Two-sided bounds on the four lowest S levels of charges −1/2, −1, +4 with masses 10, 1, ∞

Particles 1, 2 and 3 have charges −1/2, −1, +4 and masses 10, 1, ∞, and move in continuous space. With ħ = 1,
H = p₁²/20 + p₂²/2 − 2/r₁ − 4/r₂ + 0.5/r₁₂,
where r₁ and r₂ are measured from particle 3.
The S sector has L = 0 and even parity. Its continuum starts at E∞ = −20, the 1s energy of the pair (1, 3). Enclose its lowest levels E₁ ≤ E₂ ≤ E₃ ≤ E₄, relative to the binding energies Bₖ = E∞ − Eₖ.

Bounds and the final ranges are rounded outwards (lower ends down, upper ends up). Gaps, shortfalls and percentages in the text come from the printed numbers, unless stated otherwise.

Dropping the repulsion. Removing the positive term 0.5/r₁₂ lowers every level and leaves the hydrogenic energies −20/n₁² − 8/n₂², of which those with both particles above 1s lie in the continuum. So E₁ ≥ −28.000 (1s1s), E₂ ≥ −22.000 (1s2s), E₃ ≥ −20.889 (1s3s), E₄ ≥ −20.500 (1s4s) and E₅ ≥ −20.320 (1s5s). Particle 1's orbital is named first. The radial functions begin 1s ∝ exp(−20r₁), 1s ∝ exp(−4r₂), 2s ∝ (1 − 2r₂) exp(−2r₂), 3s ∝ (1 − (8/3)r₂ + 1.19r₂²) exp(−(4/3)r₂) and 4s ∝ (1 − 3r₂ + 2r₂² − (1/3)r₂³) exp(−r₂).

Bazley's projection. Part of the repulsion can be put back: summed over the lowest j of these states, Cauchy–Schwarz gives 1/r₁₂ ≥ Σ |m⟩(D⁻¹)ₘₙ⟨n| with Dₘₙ = ⟨m|r₁₂|n⟩. For 1s1s, 1s2s, 1s3s and 1s4s,
D ≈ [0.385, −0.138, −0.0599, −0.0362; −0.138, 1.50, −0.462, −0.196; −0.0599, −0.462, 3.38, −0.950; −0.0362, −0.196, −0.950, 6.00],
0.5D⁻¹ ≈ [1.36, 0.143, 0.0495, 0.0207; 0.143, 0.368, 0.0590, 0.0222; 0.0495, 0.0590, 0.165, 0.0283; 0.0207, 0.0222, 0.0283, 0.0887],
whose diagonal keeps 72%, 76%, 75% and 72% of their mean repulsions 1.90, 0.487, 0.219 and 0.123. Adding such a matrix, unrounded, to the j energies and diagonalizing gives the bounds below, for some of the j tried. States left out keep their energies, and are named in brackets where they set a bound.
j | up to | E₁ ≥ | E₂ ≥ | E₃ ≥ | E₄ ≥ | E₅ ≥
1 | 1s1s | −26.700 | −22.000 (1s2s) | −20.889 (1s3s) | −20.500 (1s4s) | −20.320 (1s5s)
2 | 1s2s | −26.659 | −21.653 | −20.889 (1s3s) | −20.500 (1s4s) | −20.320 (1s5s)
4 | 1s4s | −26.644 | −21.634 | −20.723 | −20.409 | −20.320 (1s5s)
5 | 1s5s | −26.642 | −21.632 | −20.720 | −20.405 | −20.260
6 | 1s6s | −26.641 | −21.631 | −20.719 | −20.403 | −20.258
16 | 1s16s | −26.638 | −21.628 | −20.717 | −20.401 | −20.256

Temple and Lehmann. Take the bound on E₅ as ρ = −20.256. No level lies between E₄ and ρ, so (H − E₄)(H + 20.256) ≥ 0. Any ψ with ⟨H⟩ < −20.256 and variance σ² then gives E₄ ≥ ⟨H⟩ − σ²/(−20.256 − ⟨H⟩). Temple's bound uses the fourth Rayleigh–Ritz function, and Lehmann's the function that maximizes the right-hand side, among
ψ = P(Ω) exp(−20r₁ − 0.88r₂) + P(Ω − 1) exp(−20r₁ − 7.2r₂) + P(Ω − 2) exp(−20r₁ − 59r₂),
where each P(n) is any polynomial of degree n in r₁, r₂, r₁₂ (absent for n < 0). For φ = exp(−20r₁ − 0.88r₂), with θᵢ the angle at particle i,
Hφ/φ ≈ −20.3872 − 3.12/r₂ + 0.5/r₁₂,
[H, r₁₂]φ/φ ≈ −1.1/r₁₂ + 2 cos θ₁ + 0.88 cos θ₂,
so a factor 1 + (5/11)r₁₂ cancels φ's pole at r₁₂ = 0. The table gives the Ritz upper bound, that function's variance, the two lower bounds, and the gap from Lehmann to Ritz.
Ω | terms | Ritz | σ² | Temple | Lehmann | gap/B₄ | seconds
1 | 5 | −1.24 | 182 | – | – | – | 0.02
2 | 15 | −19.02 | 334 | – | – | – | 0.03
3 | 34 | −20.38401 | 5.11e-4 | −20.3881 | −20.38501 | 0.0026 | 0.06
4 | 65 | −20.38401 | 6.93e-5 | −20.38456 | −20.38414 | 3.4e-4 | 0.2
5 | 111 | −20.384017 | 1.40e-5 | −20.38413 | −20.384052 | 9.1e-5 | 0.6
6 | 175 | −20.384017 | 4.31e-6 | −20.384051 | −20.384028 | 2.9e-5 | 2
7 | 260 | −20.3840172 | 1.73e-6 | −20.384031 | −20.3840211 | 1.0e-5 | 4
Up to Ω = 2 the Ritz value exceeds −20.256, so no lower bound is given. At Ω = 3, by the unrounded values, Lehmann gives up about 1.4e-6 in ⟨H⟩ to cut σ² from 5.11e-4 to 1.27e-4. Interval arithmetic certifies −20.3840211 ≤ E₄ ≤ −20.3840172, and the upper bound gives the scale B₄ ≈ 0.3840.

A certificate of 11 terms:
ψ = (1 − 2.644r₂ − 0.003034r₁₂ + 1.555r₂² − 0.2282r₂³) exp(−20r₁ − 0.88r₂) + (−0.4773r₂ + 0.441r₁₂ − 1.039r₂² + 1.321r₁² + 1.708r₂r₁₂ − 0.7394r₁₂²) exp(−20r₁ − 7.2r₂)
has ⟨H⟩ ≈ −20.38401 and σ² ≈ 1.78e-4. Subtracting 1.78e-4/0.12801 gives E₄ ≥ −20.3855, which is 0.0039 B₄ short of the upper bound. Refitting without each term in turn, with unrounded coefficients, multiplies the shortfall by 170, 180, 1.1, 200, 220, 34, 43, 3.4, 2.1, 7.0, 3.7.

Uncertified moments of three trial functions for E₄, where a cusp is the mean logarithmic slope of ψ at contact:
function | Ritz, Ω = 3 | Lehmann, Ω = 3 | Ritz, Ω = 7
⟨r₁⟩ | 0.07501 | 0.07501 | 0.07501
⟨r₂⟩ | 6.814 | 6.813 | 6.836
⟨r₁₂⟩ | 6.815 | 6.814 | 6.836
⟨1/r₁₂⟩ | 0.2180 | 0.2181 | 0.2170
cusp in r₁ (Kato's value: −20) | −20.00 | −20.00 | −20.00
cusp in r₂ (Kato's value: −4) | −3.814 | −4.000 | −3.999
cusp in r₁₂ (Kato's value: 5/11) | 0.422 | 0.441 | 0.449

Level 3. The lower bound on E₄, rounded down, now serves as ρ = −20.385, with
ψ = P(Ω) exp(−20r₁ − 1.5r₂) + P(Ω − 1) exp(−20r₁ − 6.4r₂) + P(Ω − 2) exp(−20r₁ − 27r₂). Its first term has Hφ/φ ≈ −21.125 − 2.5/r₂ + 0.5/r₁₂.
Ω | terms | Ritz | σ² | Temple | Lehmann | gap/B₃ | seconds
1 | 5 | −13.04 | 591 | – | – | – | 0.01
2 | 15 | −20.617 | 3.72 | −37 | −21.04 | 0.62 | 0.02
3 | 34 | −20.6802 | 0.320 | −21.8 | −20.6874 | 0.011 | 0.06
4 | 65 | −20.68330 | 0.01632 | −20.739 | −20.68358 | 4.1e-4 | 0.2
5 | 111 | −20.683413 | 5.13e-4 | −20.6852 | −20.683447 | 5.0e-5 | 0.6
6 | 175 | −20.6834162 | 1.68e-5 | −20.683473 | −20.6834248 | 1.3e-5 | 2
7 | 260 | −20.6834163 | 2.07e-6 | −20.6834233 | −20.6834193 | 4.4e-6 | 4
Up to Ω = 1 the Ritz value exceeds −20.385, so no lower bound is given. At Ω = 2, by the unrounded values, Lehmann gives up about 0.017 in ⟨H⟩ to cut σ² from 3.72 to 0.0933. So −20.6834193 ≤ E₃ ≤ −20.6834163, and the upper bound gives the scale B₃ ≈ 0.6834.

A certificate of 10 terms:
ψ = (r₂² − 0.501r₂³) exp(−20r₁ − 1.5r₂) + (−0.771 − 1.66r₂ − 0.334r₁₂ − 3.22r₂² − r₁² − 0.917r₂r₁₂ + 0.534r₁₂²) exp(−20r₁ − 6.4r₂) + (0.00922) exp(−20r₁ − 27r₂)
has ⟨H⟩ ≈ −20.67725 and σ² ≈ 0.00375. Subtracting 0.00375/0.29225 gives E₃ ≥ −20.6901, which is 0.0098 B₃ short of the upper bound. Refitted without each term in turn, the shortfall grows by factors of 110, 130, 80, 41, 14, 11, 1.3, 1.9, 1.8, 1.4.

Where the slack in E₃ is. By quadrature, each range of the larger distance holds these shares of the Ritz function's probability and variance:
max(r₁, r₂) | probability at Ω = 5 | σ² at Ω = 2 | σ² at Ω = 5
below 0.03 | < 0.1% | 10.3% | 13.0%
0.03 to 0.3 | 1.1% | 86.1% | 82.5%
0.3 to 4 | 53.3% | 3.3% | 4.2%
4 to 10 | 45.6% | 0.3% | 0.3%
above 10 | < 0.1% | < 0.1% | < 0.1%

Level 2. The lower bound on E₃, rounded down, now serves as ρ = −20.684, with
ψ = P(Ω) exp(−20r₁ − 2.3r₂) + P(Ω − 1) exp(−20r₁ − 7.9r₂) + P(Ω − 2) exp(−20r₁ − 27r₂). Its first term has Hφ/φ ≈ −22.645 − 1.7/r₂ + 0.5/r₁₂.
Ω | terms | Ritz | σ² | Temple | Lehmann | gap/B₂ | seconds
1 | 5 | −21.37 | 6.03 | −30.2 | −22.9 | 0.99 | 0.01
2 | 15 | −21.535 | 0.662 | −22.32 | −21.553 | 0.012 | 0.02
3 | 34 | −21.54082 | 0.0264 | −21.572 | −21.54155 | 4.7e-4 | 0.05
4 | 65 | −21.540946 | 7.44e-4 | −21.54182 | −21.541026 | 5.2e-5 | 0.2
5 | 111 | −21.5409488 | 4.82e-5 | −21.541006 | −21.540969 | 1.3e-5 | 0.6
6 | 175 | −21.5409489 | 1.37e-5 | −21.540965 | −21.5409558 | 4.5e-6 | 2
7 | 260 | −21.54094893 | 5.04e-6 | −21.5409549 | −21.5409516 | 1.7e-6 | 4
At Ω = 2, by the unrounded values, Lehmann gives up about 0.0064 in ⟨H⟩ to cut σ² from 0.662 to 0.0197. So −21.5409516 ≤ E₂ ≤ −21.54094893, and the upper bound gives the scale B₂ ≈ 1.541.

A certificate of 9 terms:
ψ = (1 − 1.56r₂ − 0.446r₂³) exp(−20r₁ − 2.3r₂) + (−0.221 − 1.01r₂ + 0.349r₁₂ − 1.83r₂² + 1.37r₂r₁₂ − 0.467r₁₂²) exp(−20r₁ − 7.9r₂)
has ⟨H⟩ ≈ −21.54033 and σ² ≈ 0.00366. Subtracting 0.00366/0.85633 gives E₂ ≥ −21.5447, which is 0.0024 B₂ short of the upper bound. Refitted without each term in turn, the shortfall grows by factors of 23, 23, 39, 2.4, 2.9, 21, 1.9, 4.3, 1.9.

Lehmann's bound on E₂ at Ω = 5, with other proved values of ρ, each rounded down, and its shortfall from the upper bound −21.54094893:
level that ρ bounds, and how | ρ | E₂ ≥ | shortfall/B₂
E₃, no repulsion | −20.889 | −21.540976 | 1.8e-5
E₃, Bazley, j = 16 | −20.717 | −21.540970 | 1.4e-5
E₃, as above | −20.684 | −21.540969 | 1.3e-5
Lehmann's method can also skip a level. Bazley gives E₄ ≥ −20.41, and if (H − E)(H + 20.41) is negative on a two-dimensional space, then two levels lie in between, so E₂ > E. At Ω = 5 that gives E₂ ≥ −21.540965, and cuts the shortfall from 1.3e-5 to 1.0e-5 B₂.

Level 1. The lower bound on E₂, rounded down, now serves as ρ = −21.55, with
ψ = P(Ω) exp(−20r₁ − 6.3r₂) + P(Ω − 1) exp(−29r₁ − 4r₂) + P(Ω − 1) exp(−20r₁ − 9.6r₂) + P(Ω − 2) exp(−20r₁ − 15r₂). Its first term has Hφ/φ ≈ −39.845 + 2.3/r₂ + 0.5/r₁₂.
Ω | terms | Ritz | σ² | Temple | Lehmann | gap/B₁ | seconds
0 | 1 | −22.52 | 256.5 | −287 | −287 | 43 | 0.01
1 | 6 | −26.06 | 20.1 | −30.6 | −26.52 | 0.074 | 0.02
2 | 19 | −26.2014 | 0.949 | −26.41 | −26.2079 | 0.0010 | 0.05
3 | 44 | −26.20431 | 0.02185 | −26.2091 | −26.20457 | 4.2e-5 | 0.1
4 | 85 | −26.204352 | 6.98e-4 | −26.20451 | −26.204396 | 7.1e-6 | 0.3
5 | 146 | −26.2043527 | 1.23e-4 | −26.204380 | −26.204365 | 2.0e-6 | 0.9
6 | 231 | −26.2043527 | 4.29e-5 | −26.2043620 | −26.2043567 | 6.4e-7 | 3
At Ω = 1, by the unrounded values, Lehmann gives up about 0.12 in ⟨H⟩ to cut σ² from 20.1 to 2.52. So −26.2043567 ≤ E₁ ≤ −26.2043527, and the upper bound gives the scale B₁ ≈ 6.204.

A certificate of 8 terms:
ψ = (1 − 8.71r₂ + 7.02r₂² − 2.21r₂r₁₂ + 0.677r₁₂² − 11r₂³) exp(−20r₁ − 6.3r₂) + (−1.97 − 0.443r₁₂) exp(−20r₁ − 9.6r₂)
has ⟨H⟩ ≈ −26.19411 and σ² ≈ 0.0827. Subtracting 0.0827/4.64411 gives E₁ ≥ −26.2120, which is 0.0012 B₁ short of the upper bound. Refitted without each term in turn, the shortfall grows by factors of 1.2, 2.7, 1.5, 5.8, 2.2, 3.4, 1.9, 20.

What mattered for E₁. With the space at Ω = 4 restricted in one way at a time, the unrounded bounds lie this far from the unrounded Ritz value at Ω = 6, in units of B₁:
restriction | terms | Ritz above | Lehmann below
full space | 85 | 1.1e-7 | 6.9e-6
without exp(−29r₁ − 4r₂) | 65 | 1.3e-7 | 8.5e-6
without exp(−20r₁ − 9.6r₂) | 65 | 6.8e-6 | 2.1e-5
without exp(−20r₁ − 15r₂) | 75 | 6.4e-7 | 7.4e-6
no r₁₂ in P | 41 | 6.6e-4 | 0.026
even powers of r₁₂ in P | 55 | 8.4e-5 | 0.016
P linear in r₁₂ | 66 | 6.8e-6 | 6.9e-4
P quadratic in r₁₂ | 79 | 2.1e-7 | 2.4e-5
exact cusps for each exponential | 41 | 6.1e-6 | 1.8e-5

Bazley's slack. At j = 16, with an eigenvector of about 1.00 1s1s − 0.030 1s2s − 0.0092 1s3s − 0.0045 1s4s + …, the bound E₁ ≥ −26.638 falls short of the best upper bound by 0.070 B₁. By the unrounded bounds, adding the single state 2s2s recovers 0.0022% of the shortfall, 2p2p 0.13%, 2p3p 0.016% and 3p2p 0.020%. Adding 2s3s or 3s2s recovers under 0.001%. These gains needn't add, and these states together recover 0.20%.

What follows. Far out, particle 2 feels −3.5/r, so B = 6.125/ν² defines an effective quantum number ν. The last 3 columns show how far each lower bound falls short of the best upper one, divided by that level's scale.
k | Bₖ | ν | no repulsion | Bazley | Lehmann
1 | 6.2043527 to 6.2043567 | 0.9935 to 0.9936 | 0.29 | 0.070 | 6.4e-7
2 | 1.54094893 to 1.54095160 | 1.9936 to 1.9937 | 0.30 | 0.056 | 1.7e-6
3 | 0.6834163 to 0.6834193 | 2.9937 to 2.9938 | 0.30 | 0.049 | 4.4e-6
4 | 0.3840172 to 0.3840211 | 3.9937 to 3.9938 | 0.30 | 0.044 | 1.0e-5